Rydberg blockade on a 14-site patch of the triangular lattice, at detuning Δ = 1

14 atoms sit on a triangular grid of spacing 1 (dots are empty):
   1   2   3   4
 .   5   6   7
   8   9  10   .
11  12  13  14
A radius of 1.9 blockades 44 pairs. No such pair may be doubly excited. In units of half the Rabi frequency, H = −Σ σˣᵢ − Δk on the allowed configurations, where k counts excited atoms and Δ = 1. Bound the lowest energy E₀.

Bounds, including those on Hψ/ψ, ⟨k⟩ and the cliques' levels, are rounded outwards (lower ones down, upper ones up). Widths come from the printed bounds.

Keeping the blockade only inside the cliques {1,2,5,6}, {3,4,7}, {8,11,12}, {9,10,13,14} enlarges the space, which can only lower the energy. Each clique is then a superatom whose drive grows as √size, with lowest level −(1 + √(1 + 4×4))/2 > −2.562 and −(1 + √(1 + 4×3))/2 > −2.303, so E₀ ≥ −2×2.562 − 2×2.303 = −9.73.

Off-diagonal elements are ≤ 0, so E₀ ≥ min Hψ/ψ for any ψ > 0 (Barta). The N(k) configurations with k excitations leave at most F(k) atoms free to be excited. Take ψ = 0.7ᵏ. Then Hψ/ψ (last column) is lowest for an excited set that leaves the most free:
k | N | such a set | its free atoms | F | −k/0.7 − k − 0.7F ≥
0 | 1 | {} | {1…14} | 14 | −9.8
1 | 14 | {4} | {1,2,5,8…14} | 10 | −9.43
2 | 47 | {1,4} | {9…14} | 6 | −9.06
3 | 50 | {1,4,11} | {10,13,14} | 3 | −9.39
4 | 17 | {1,3,11,13} | {} | 0 | −9.72
So this ψ gives E₀ ≥ −9.80. From above, ψ = 0.85ᵏ weights the rows by N×0.7225ᵏ ≈ 1, 10.1, 24.5, 18.9, 4.63. The unrounded weights give ⟨k⟩ ≥ 2.270, so E₀ ≤ −(1 + 2/0.85)⟨k⟩ ≤ −7.61.

Now let ψ be any function of k. Barta gives E₀ ≥ −9.34 if every ratio r(k) = ψ(k+1)/ψ(k) has F(k)r(k) ≤ 9.34 − k − k/r(k−1). Rounding each down:
  r(0) = 9.34/14 → 0.667
  r(1) = (9.34 − 1 − 1/0.667)/10 → 0.684
  r(2) = (9.34 − 2 − 2/0.684)/6 → 0.736
  r(3) = (9.34 − 3 − 3/0.736)/3 → 0.754
and finally 9.34 − 4 − 4/0.754 ≈ 0.035 ≥ 0. This is a tridiagonal eigenproblem with squared off-diagonals (k+1)F(k) = 14, 20, 18, 12. Rayleigh's upper bound replaces F(k) by its mean (k+1)N(k+1)/N(k), giving 14, 2²×47/14 ≈ 13.4, 3²×50/47 ≈ 9.57, 4²×17/50 ≈ 5.44.

Or each excited atom brings its own factor:
atoms | neighbours | factor | true occupation ≈
4, 11 | 4: {3,6,7} | 0.74 | 0.51
1, 14 | 1: {2,5,6,8} | 0.74 | 0.31
2, 13 | 2: {1,3,5,6,7,9} | 0.74 | 0.20
3, 12 | 3: {2,4,5,6,7,10} | 0.74 | 0.08
7, 8 | 7: {2,3,4,6,9,10,14} | 0.74 | 0.04
5, 10 | 5: {1,2,3,6,8,9,10,12} | 0.74 | 0.09
6, 9 | 6: {1…5,7,8,9,10,13} | 0.27 | 0.01
Of the 129 configurations, none is worse than the first of these three:
  none excited, all free: −12×0.74 − 2×0.27 ≥ −9.420
  {1,4,9} excited, none free: −3 − 2/0.74 − 1/0.27 ≥ −9.407
  {1,3,9} excited, none free: −3 − 2/0.74 − 1/0.27 ≥ −9.407
So E₀ ≥ −9.420, against −9.80 with one factor.

Barta's and Rayleigh's bounds, each optimized separately, with parameters counted after symmetry and widths relative to the 4.1847 that driving provably gains below −4:
  ψ(k), from the two tridiagonal eigenvalues (4 parameters): [−9.3339, −7.7051], 39%
  a factor per excited atom (7 parameters): [−9.4109, −8.1289], 31%
  × a function of k (10 parameters): [−8.8082, −8.1384], 16%
  × a factor per free atom (16 parameters): [−8.4104, −8.1802], 5.5%
  × pair factors at distance 2 in the blockade graph (38 parameters, 0.1 s): [−8.2303, −8.1842], 1.1%
  eigenvector (all 129 configurations): [−8.1848, −8.1847]

Eigenvectors also give E₀ ≥ −7.5905 at Δ = 0.75 and −8.8262 at 1.25. By concavity in Δ, the ground state's ⟨k⟩ lies between 4(8.1847 − 7.5905) = 2.3768 and 4(8.8262 − 8.1847) = 2.566.